A ground-state bootstrap for a spin-½ chain of period two with XXZ, XZ and Z terms

Each cell n ∈ ℤ has two spins ½, with Pauli matrices (Xₙ, Yₙ, Zₙ) and (X′ₙ, Y′ₙ, Z′ₙ), and

H = Σₙ [X′ₙXₙ₊₁Z′ₙ₊₁ − 2 X′ₙZₙ₊₁ + Zₙ].

Without a trial state, bound ⟨X′ₙ⟩ and the energy per cell, e, in every translation-invariant ground state.

Bounds are rounded outwards (lower ones down, upper ones up). Widths and percentages come from the printed bounds.

A ground state is stationary and no local operator A can lower its energy, so ⟨[H, A]⟩ = 0 and ⟨A†[H, A]⟩ ≥ 0. For example,

[H, Xₙ] = 2i(Yₙ − 2X′ₙ₋₁Yₙ),
[H, Zₙ] = 2i(−X′ₙ₋₁YₙZ′ₙ),
[H, X′ₙ] = 2i(X′ₙ₋₁XₙY′ₙ),
[H, Z′ₙ] = 2i(2Y′ₙZₙ₊₁ − Y′ₙXₙ₊₁Z′ₙ₊₁).

A semidefinite program over locally translation-invariant density matrices on five spins (ordered 1, 1′, 2, …) gives only ⟨X′ₙ⟩ ≥ −1. Each line adds one equation, or the real part of one inequality, rescaled and with its strings translated to the origin. It was picked for its gain and brevity, from up to 12 violated ones tried at that step. Its value at the previous optimum and the program's new bound follow. Any last steps that gained almost nothing are left out.
- A = X₁Y′₁: ⟨Y₁Y′₁ − X′₁X′₂ − 2X₁Z′₁Z₂ − 2X′₁Y₂Y′₂ + X₁Z′₁X₂Z′₂⟩ = 0 (was −1.00), and now ⟨X′ₙ⟩ ≥ −0.983.

Starting afresh from ⟨X′ₙ⟩ ≤ 1:
- A = X₁Y′₁: ⟨Y₁Y′₁ − X′₁X′₂ − 2X₁Z′₁Z₂ − 2X′₁Y₂Y′₂ + X₁Z′₁X₂Z′₂⟩ = 0 (was −1.00), and now ⟨X′ₙ⟩ ≤ 0.957.

Starting afresh from e ≤ 3.099:
- A = X₂ − iY₂ − X′₁X₂: ⟨7Z₁ − 6X′₁ − 8X′₁Z₂ + 2X′₁X₂Z′₂⟩ ≤ −6 (was 20.82), and now e ≤ 0.379.
- A = 2Z′₁ − iY′₁Z₂ − Z′₁Z₂: ⟨4Z₁ − 8X′₁ + 12X′₁Z₂ − 5X′₁X₂Z′₂⟩ ≥ 8 (was −19.20), and now e ≤ −0.906.
- A = Y′₁Y₂ + 2Z′₁X₂ − 2iZ′₁Y₂: ⟨9Z₁ + 4X′₁ + 4X′₁Z₂ + 5X′₁X₂Z′₂⟩ ≤ −8 (was 15.96), and now e ≤ −1.845.

The state may be averaged over complex conjugation and over the Pauli strings that commute with H, which settles many equations. With the remaining ones that fit the window (for single strings A within it), and the inequalities of all A on k adjacent spins, the bounds are as follows. Where a smaller program happened to certify slightly more, the tables keep its bound. Widths are those of e, relative to the estimate |e| ≈ 3.09718 from the trial state below.

spins | k | equations | ⟨X′ₙ⟩ | e | width / |e| | time
4 | 1 | 2 | −0.983 to 0.957 | −3.103 to 0.001 | 100% | 0.09 s
5 | 2 | 6 | −0.9817 to −0.903 | −3.098 to −2.982 | 3.7% | 0.2 s
6 | 3 | 28 | −0.98173 to −0.98131 (unconverged) | −3.0974 to −3.0961 (unconverged) | 0.042% | 2 s
7 | 4 | 65 | −0.98163 to −0.98158 | −3.09728 to −3.09710 | 0.0058% | 12 s

A matrix-product state of bond dimension 8 has ⟨X′ₙ⟩ = −0.9816 and proves e ≤ −3.09718. On seven spins:

conditions | ⟨X′ₙ⟩
equations only | −0.98163 to 0.955
equations, k = 1 | −0.98163 to 0.955
equations, k = 2 | −0.98163 to −0.9796
equations, k = 3 | −0.98163 to −0.98141
equations, k = 4 | −0.98163 to −0.98158
e ≤ −3.09718 only | −0.98180 to −0.98144
equations, k = 4, e ≤ −3.09718 | −0.98163 to −0.98159

Without a trial state, the best bounds are −0.98163 ≤ ⟨X′ₙ⟩ ≤ −0.98158 and −3.09728 ≤ e ≤ −3.09710. They come from the first table's row for seven spins. The programs' certificates are not printed.